Density-matrix bounds for HSCl as the S–H bond stretches, (4e, 4o)

The model geometry is Cs, with these bond lengths in Å: S–Cl 2.06; S–H 1.35. Angle: H–S–Cl 96°. From there S–H is set to r = 1.1, 1.35, 1.6, 2, 2.3, 2.7 and 3.4 Å, the pieces moving rigidly. At each point H is the Coulomb Hamiltonian of 4 electrons in the 4 natural orbitals of a ¹A′ CASSCF/cc-pVDZ solution, with 15 inner orbitals (11 a′, 4 a″) kept full. This finite model is defined by its integrals in double precision, and its lower bounds say nothing about the continuum.

Orbitals at 1.35 Å (Cs labels; main atomic weights):
1 (a′): σ(S–H); S 3p 55%, H 1s 41%
2 (a′): σ(S–Cl); Cl 3p 59%, S 3p 38%
3 (a′): σ*(S–Cl); S 3p 48%, Cl 3p 37%
4 (a′): σ*(S–H); H 1s 51%, S 3p 38%

E(r) is H's lowest singlet eigenvalue, in millihartree (mEh) from −857.598 hartree. The correlation energy will mean its depth below the restricted Hartree–Fock solution of H that is reached from Φ, the closed-shell determinant of these orbitals with most weight in that state. How do the lower bounds hold up along this path, and do MP2 or coupled cluster fall below them?

Energy bounds are rounded outwards (lower ones down, upper ones up), and MP2, CCSD and CCSD(T) energies towards E. The bounds' gaps, and the percentages that follow, come from the printed numbers, and are rounded up where marked ≤.

⟨H⟩ is linear in the one- and two-electron density matrices (the moments), so its minimum under conditions that every state obeys is a lower bound, here certified in interval arithmetic. The minimizing moments are called the optimum. With annihilators a, occupations n = a†a and their total N, ⟨B†B⟩ ≥ 0 for any linear combination B of monomials aa (D), a†a† (Q) or a†a (G). For aaa (T1) or a†aa (T2), the three-electron terms cancel in ⟨B†B + BB†⟩ ≥ 0. The moments are spin-invariant, and obey the sum rules ⟨X(N − 4)⟩ = ⟨XS_z⟩ = 0 for X = 1 or a†a.

Full CI gives the trial state Ψ (¹A′), which is numerically exact, so the gaps below are the lower bounds' own slack.
r | natural occupations | weight of Φ | correlation energy | E ≤
1.1 Å | 1.99 1.96 0.04 0.01 | 0.98 | 28.9 | 17.937
1.35 Å | 1.98 1.96 0.04 0.02 | 0.97 | 34.7 | −35.263
1.6 Å | 1.96 1.95 0.05 0.04 | 0.96 | 43.3 | −19.085
2 Å | 1.96 1.84 0.16 0.04 | 0.90 | 64.7 | 28.982
2.3 Å | 1.96 1.70 0.30 0.04 | 0.83 | 87.7 | 55.341
2.7 Å | 1.96 1.46 0.54 0.04 | 0.72 | 123 | 73.585
3.4 Å | 1.96 1.18 0.82 0.04 | 0.58 | 178 | 82.198

Lower bounds, with each gap as a share of the correlation energy:
r | DQ | DQG | DQG+T1 | DQG+T1+T2
1.1 Å | 4.20 (48%) | 17.167 (2.7%) | 17.928 (0.031%) | 17.936 (≤ 0.0035%)
1.35 Å | −62.1 (77%) | −36.100 (2.4%) | −35.291 (0.081%) | −35.265 (≤ 0.0058%)
1.6 Å | −56.3 (86%) | −20.100 (2.3%) | −19.143 (0.13%) | −19.095 (0.023%)
2 Å | −15.8 (69%) | 27.656 (2.0%) | 28.886 (0.15%) | 28.961 (0.032%)
2.3 Å | 9.0 (53%) | 53.915 (1.6%) | 55.243 (0.11%) | 55.320 (0.024%)
2.7 Å | 24.0 (40%) | 72.275 (1.1%) | 73.502 (0.067%) | 73.573 (0.0098%)
3.4 Å | 26.9 (31%) | 81.398 (0.45%) | 82.153 (0.025%) | 82.196 (≤ 0.0012%)
mean seconds | 0.01 | 0.02 | 0.02 | 0.06

Next is the DQG optimum, uncertified. An eigenvalue is the least value of a condition's mean square over B with coefficients of norm 1 (– if above −10⁻⁵).
r | DQG gap | largest difference from Ψ's occupations | T1 eigenvalue | T2 eigenvalue | gap closed by T1
1.1 Å | 0.770 | 0.0006 | −0.0013 | −0.0022 | 99%
1.35 Å | 0.837 | 0.0010 | −0.0019 | −0.0034 | 97%
1.6 Å | 1.015 | 0.0018 | −0.0029 | −0.0051 | 94%
2 Å | 1.326 | 0.0023 | −0.0049 | −0.0083 | 93%
2.3 Å | 1.426 | 0.0029 | −0.0062 | −0.011 | 93%
2.7 Å | 1.310 | 0.0050 | −0.0069 | −0.012 | 94%
3.4 Å | 0.800 | 0.012 | −0.0073 | −0.012 | 94%

At 1.35 Å, Ψ has the leading weights |2200⟩ 0.969, |2020⟩ 0.018, |0202⟩ 0.010 (digits are occupations of that point's natural orbitals, in order). The DQG optimum violates T1, for example on orbitals 1 [σ(S–H)], 2 [σ(S–Cl)], 3 [σ*(S–Cl)] and 4 [σ*(S–H)]. Take B₁ = a₃↑a₁↓a₁↑, B₂ = a₃↑a₂↓a₂↑ and B₃ = a₄↑a₂↓a₁↑ (braces are anticommutators).
rounded mean of | Ψ | DQG
{B₁†, B₁} = n₁↑n₁↓n₃↑ + (1−n₁↑)(1−n₁↓)(1−n₃↑) = 1 − n₁↑ − n₁↓ − n₃↑ + n₁↑n₁↓ + n₁↑n₃↑ + n₁↓n₃↑ | 0.0284 | 0.0275
{B₂†, B₂} = n₂↑n₂↓n₃↑ + (1−n₂↑)(1−n₂↓)(1−n₃↑) | 0.0005 | 0.0005
{B₃†, B₃} = n₁↑n₂↓n₄↑ + (1−n₁↑)(1−n₂↓)(1−n₄↑) | 0.0005 | 0.0002
{B₁†, B₂} = [n₃↑ + (1−n₃↑)]a†₁↑a†₁↓a₂↓a₂↑ = a†₁↑a†₁↓a₂↓a₂↑ | 0.0015 | 0.0045
{B₁†, B₃} = [n₁↑ + (1−n₁↑)]a†₁↓a†₃↑a₄↑a₂↓ = a†₁↓a†₃↑a₄↑a₂↓ | 0.0021 | 0.0041
{B₂†, B₃} = [n₂↓ + (1−n₂↓)]a†₂↑a†₃↑a₄↑a₁↑ = a†₂↑a†₃↑a₄↑a₁↑ | −0.0002 | −0.0003
For B = B₁ − 2B₂ − 2B₃, the last column gives ⟨B†B + BB†⟩ = 0.0275 + 4×0.0005 + 4×0.0002 − 4×0.0045 − 4×0.0041 − 8×0.0003 = −0.0065, against 0.0164 in Ψ. Alone, this 3×3 block gives E ≥ −35.473, closing 75% of the gap.

At 2.3 Å, where the DQG gap is largest in mEh, Ψ has the leading weights |2200⟩ 0.830, |2020⟩ 0.148, |0202⟩ 0.017. The DQG optimum violates T1, for example on orbitals 1 [σ(S–Cl)], 2 [σ(S–H)], 3 [σ*(S–H)] and 4 [σ*(S–Cl)]. Take B₁ = a₄↑a₂↓a₂↑ and B₂ = a₃↑a₂↑a₁↓.
rounded mean of | Ψ | DQG
{B₁†, B₁} = n₂↑n₂↓n₄↑ + (1−n₂↑)(1−n₂↓)(1−n₄↑) = 1 − n₂↑ − n₂↓ − n₄↑ + n₂↑n₂↓ + n₂↑n₄↑ + n₂↓n₄↑ | 0.1646 | 0.1628
{B₂†, B₂} = n₁↓n₂↑n₃↑ + (1−n₁↓)(1−n₂↑)(1−n₃↑) | 0.0009 | 0.0000
{B₁†, B₂} = −[n₂↑ + (1−n₂↑)]a†₂↓a†₄↑a₃↑a₁↓ = −a†₂↓a†₄↑a₃↑a₁↓ | 0.0108 | 0.0187
In the last column B₂ has a mean square of about zero, which by Cauchy–Schwarz leaves no room for such a cross term. For B = B₁ − 6B₂, ⟨B†B + BB†⟩ = 0.1628 + 36×0.0000 − 12×0.0187 = −0.0616, against 0.0674 in Ψ. Alone, this 2×2 block gives E ≥ 54.285, closing 26% of the gap.

At 3.4 Å, Ψ has the leading weights |2200⟩ 0.576, |2020⟩ 0.402, |0202⟩ 0.012. The DQG optimum violates T1, for example on orbitals 1 [σ(S–Cl)], 2 [σ(S–H)], 3 [σ*(S–H)] and 4 [σ*(S–Cl)]. Take B₁ = a₄↓a₄↑a₂↑ and B₂ = a₄↑a₃↓a₁↑.
rounded mean of | Ψ | DQG
{B₁†, B₁} = n₂↑n₄↑n₄↓ + (1−n₂↑)(1−n₄↑)(1−n₄↓) = 1 − n₂↑ − n₄↑ − n₄↓ + n₂↑n₄↑ + n₂↑n₄↓ + n₄↑n₄↓ | 0.4137 | 0.4131
{B₂†, B₂} = n₁↑n₃↓n₄↑ + (1−n₁↑)(1−n₃↓)(1−n₄↑) | 0.0013 | 0.0000
{B₁†, B₂} = −[n₄↑ + (1−n₄↑)]a†₂↑a†₄↓a₃↓a₁↑ = −a†₂↑a†₄↓a₃↓a₁↑ | −0.0189 | −0.0280
In the last column B₂ has a mean square of about zero, which by Cauchy–Schwarz leaves no room for such a cross term. For B = B₁ + 10B₂, ⟨B†B + BB†⟩ = 0.4131 + 100×0.0000 − 20×0.0280 = −0.1469, against 0.1657 in Ψ. Alone, this 2×2 block, the better of two tried, gives E ≥ 81.588, closing 24% of the gap.

MP2, CCSD (iterated from the CISD amplitudes) and CCSD(T) are floating-point values for the same H, on the restricted Hartree–Fock solution that Φ relaxes to. A value below a lower bound is marked with the first rung that shows it. Unmarked values lie above E.
r | HOMO–LUMO gap (hartree) | MP2 | CCSD | CCSD(T)
1.1 Å | 0.76 | 28.1 | 17.953 | 17.942
1.35 Å | 0.76 | −22.7 | −35.225 | −35.247
1.6 Å | 0.72 | −2.4 | −19.019 | −19.053
2 Å | 0.51 | 57.1 | 29.092 | 29.038
2.3 Å | 0.39 | 95.9 | 55.452 | 55.386
2.7 Å | 0.29 | 131.4 | 73.639 | 73.562 < DQG+T1+T2
3.4 Å | 0.19 | 151.0 | 82.114 < DQG+T1 | 81.96 < DQG+T1
CCSD(T) is below this H's exact energy at 2.7 Å and 3.4 Å, at 3.4 Å by at least 82.196 − 81.96 = 0.236 mEh (0.13% of the correlation energy). CCSD is below this H's exact energy at 3.4 Å, by at least 82.196 − 82.114 = 0.082 mEh (0.046% of the correlation energy).

One point's lower bound and another's upper bound enclose E(3.4 Å) − E(1.35 Å), which the trial energies put at 117.461.
conditions | at least | at most | width over that
DQG | 81.398 − (−35.263) = 116.661 | 82.198 − (−36.100) = 118.298 | 1.4%
DQG+T1 | 82.153 − (−35.263) = 117.416 | 82.198 − (−35.291) = 117.489 | 0.062%
DQG+T1+T2 | 82.196 − (−35.263) = 117.459 | 82.198 − (−35.265) = 117.463 | 0.0034%
DQG proves that 1.35 Å is the lowest of these points in this orbital space, whereas DQ cannot rule out 1.6 Å.